Lehmann's and Ritz's bounds from two functions for a quadratic-plus-quartic potential in two dimensions

(a) A particle in two dimensions has H = −∇² + V with V = r⁴/10 + 4r² (ħ²/2m = 1). E₀ < E₁ < … are its levels among radial states. Enclose E₀ and E₁ with 2 × 2 matrices.
(b) E₀ < E₁ < … are its levels with angular momentum ℓ = 1. The rest is as in (a).

Bounds, including those on roots, are rounded outwards (lower ones down, upper ones up). Percentage gaps come from the rounded numbers as printed.

(a) Here ∇²ψ = ψ″ + ψ′/r, with weight r.

The harmonic potential V₀ = 121r²/25 has levels eₙ = (11/5)(4n + 2). Since
  V − V₀ + 9/5 = r⁴/10 − 21r²/25 + 9/5 = (1/10)(r² − 21/5)² + 9/250 ≥ 0
min–max gives E₂ ≥ 22 − 9/5 = 101/5.

Put K = H − 101/5, and take χ₁ = φ = e^(−r²) and χ₂ = r²φ. Then Kχ₁ = (r⁴/10 − 81/5)φ and Kχ₂ = (r⁶/10 − 41r²/5 − 4)φ. Averaging over the normalized φ², ⟨rⁿ⁺²⟩/⟨rⁿ⟩ = (n + 2)/4, so ⟨r²⟩ = 1/2, ⟨r⁴⟩ = 1/2, ⟨r⁶⟩ = 3/4, ⟨r⁸⟩ = 3/2, ⟨r¹⁰⟩ = 15/4 and ⟨r¹²⟩ = 45/4. Then
  A₁₁ = (χ₁, Kχ₁) = ⟨r⁴/10 − 81/5⟩ = 1/20 − 81/5 = −323/20
  A₁₂ = (χ₁, Kχ₂) = ⟨r⁶/10 − 41r²/5 − 4⟩ = 3/40 − 41/10 − 4 = −321/40
  A₂₂ = (χ₂, Kχ₂) = ⟨r⁸/10 − 41r⁴/5 − 4r²⟩ = 3/20 − 41/10 − 2 = −119/20
  B₁₁ = (Kχ₁, Kχ₁) = ⟨r⁸/100 − 81r⁴/25 + 6561/25⟩ = 3/200 − 81/50 + 6561/25 = 52167/200
  B₁₂ = (Kχ₁, Kχ₂) = ⟨r¹⁰/100 − 61r⁶/25 − 2r⁴/5 + 3321r²/25 + 324/5⟩ = 3/80 − 183/100 − 1/5 + 3321/50 + 324/5 = 51691/400
  B₂₂ = (Kχ₂, Kχ₂) = ⟨r¹²/100 − 41r⁸/25 − 4r⁶/5 + 1681r⁴/25 + 328r²/5 + 16⟩ = 9/80 − 123/50 − 3/5 + 1681/50 + 164/5 + 16 = 31789/400
and the overlaps are S = [[1, 1/2], [1/2, 1/2]]. A is negative definite, with determinant 50707/1600.

Write E = 101/5 − s. Ritz's det(A + sS) = 0 is 400s² − 9600s + 50707 = 0, with roots of at least 16.151204 and 7.848795. Lehmann's det(B + sA) = 0 is 1014140s² − 24363128s + 128942809 = 0, with roots of at most 16.151332 and 7.872106. The latter is Ritz's method for 1/K on the vectors Kχ, and gives lower bounds on E₀ and E₁, since K has no third negative level.

So 4.048668 ≤ E₀ ≤ 4.048796 and 12.327894 ≤ E₁ ≤ 12.351205, gaps of 0.0015% and 0.28% of the numerical spacing. The uncertified numerical values are 4.0486738 and 12.3318938.

(b) Writing ψ = re^(iθ)f(r) makes f a radial function in 4 dimensions, with ∇²f = f″ + 3f′/r and weight r³.

The harmonic potential V₀ = 121r²/25 has levels eₙ = (11/5)(4n + 4). Since
  V − V₀ + 9/5 = r⁴/10 − 21r²/25 + 9/5 = (1/10)(r² − 21/5)² + 9/250 ≥ 0
min–max gives E₂ ≥ 132/5 − 9/5 = 123/5.

Put K = H − 123/5, and take χ₁ = φ = e^(−r²) and χ₂ = r²φ. Then Kχ₁ = (r⁴/10 − 83/5)φ and Kχ₂ = (r⁶/10 − 43r²/5 − 8)φ. Averaging over the normalized φ², ⟨rⁿ⁺²⟩/⟨rⁿ⟩ = (n + 4)/4, so ⟨r²⟩ = 1, ⟨r⁴⟩ = 3/2, ⟨r⁶⟩ = 3, ⟨r⁸⟩ = 15/2, ⟨r¹⁰⟩ = 45/2 and ⟨r¹²⟩ = 315/4. Then
  A₁₁ = (χ₁, Kχ₁) = ⟨r⁴/10 − 83/5⟩ = 3/20 − 83/5 = −329/20
  A₁₂ = (χ₁, Kχ₂) = ⟨r⁶/10 − 43r²/5 − 8⟩ = 3/10 − 43/5 − 8 = −163/10
  A₂₂ = (χ₂, Kχ₂) = ⟨r⁸/10 − 43r⁴/5 − 8r²⟩ = 3/4 − 129/10 − 8 = −403/20
  B₁₁ = (Kχ₁, Kχ₁) = ⟨r⁸/100 − 83r⁴/25 + 6889/25⟩ = 3/40 − 249/50 + 6889/25 = 54131/200
  B₁₂ = (Kχ₁, Kχ₂) = ⟨r¹⁰/100 − 63r⁶/25 − 4r⁴/5 + 3569r²/25 + 664/5⟩ = 9/40 − 189/25 − 6/5 + 3569/25 + 664/5 = 10681/40
  B₂₂ = (Kχ₂, Kχ₂) = ⟨r¹²/100 − 43r⁸/25 − 8r⁶/5 + 1849r⁴/25 + 688r²/5 + 64⟩ = 63/80 − 129/10 − 24/5 + 5547/50 + 688/5 + 64 = 118251/400
and the overlaps are S = [[1, 1], [1, 3/2]]. A is negative definite, with determinant 26311/400.

Write E = 123/5 − s. Ritz's det(A + sS) = 0 is 200s² − 4890s + 26311 = 0, with roots of at least 16.45532 and 7.99467. Lehmann's det(B + sA) = 0 is 5262200s² − 128940450s + 696856831 = 0, with roots of at most 16.45564 and 8.04752.

So 8.14436 ≤ E₀ ≤ 8.14468 and 16.55248 ≤ E₁ ≤ 16.60533, gaps of 0.0038% and 0.63% of the numerical spacing. The uncertified numerical values are 8.144378 and 16.561400.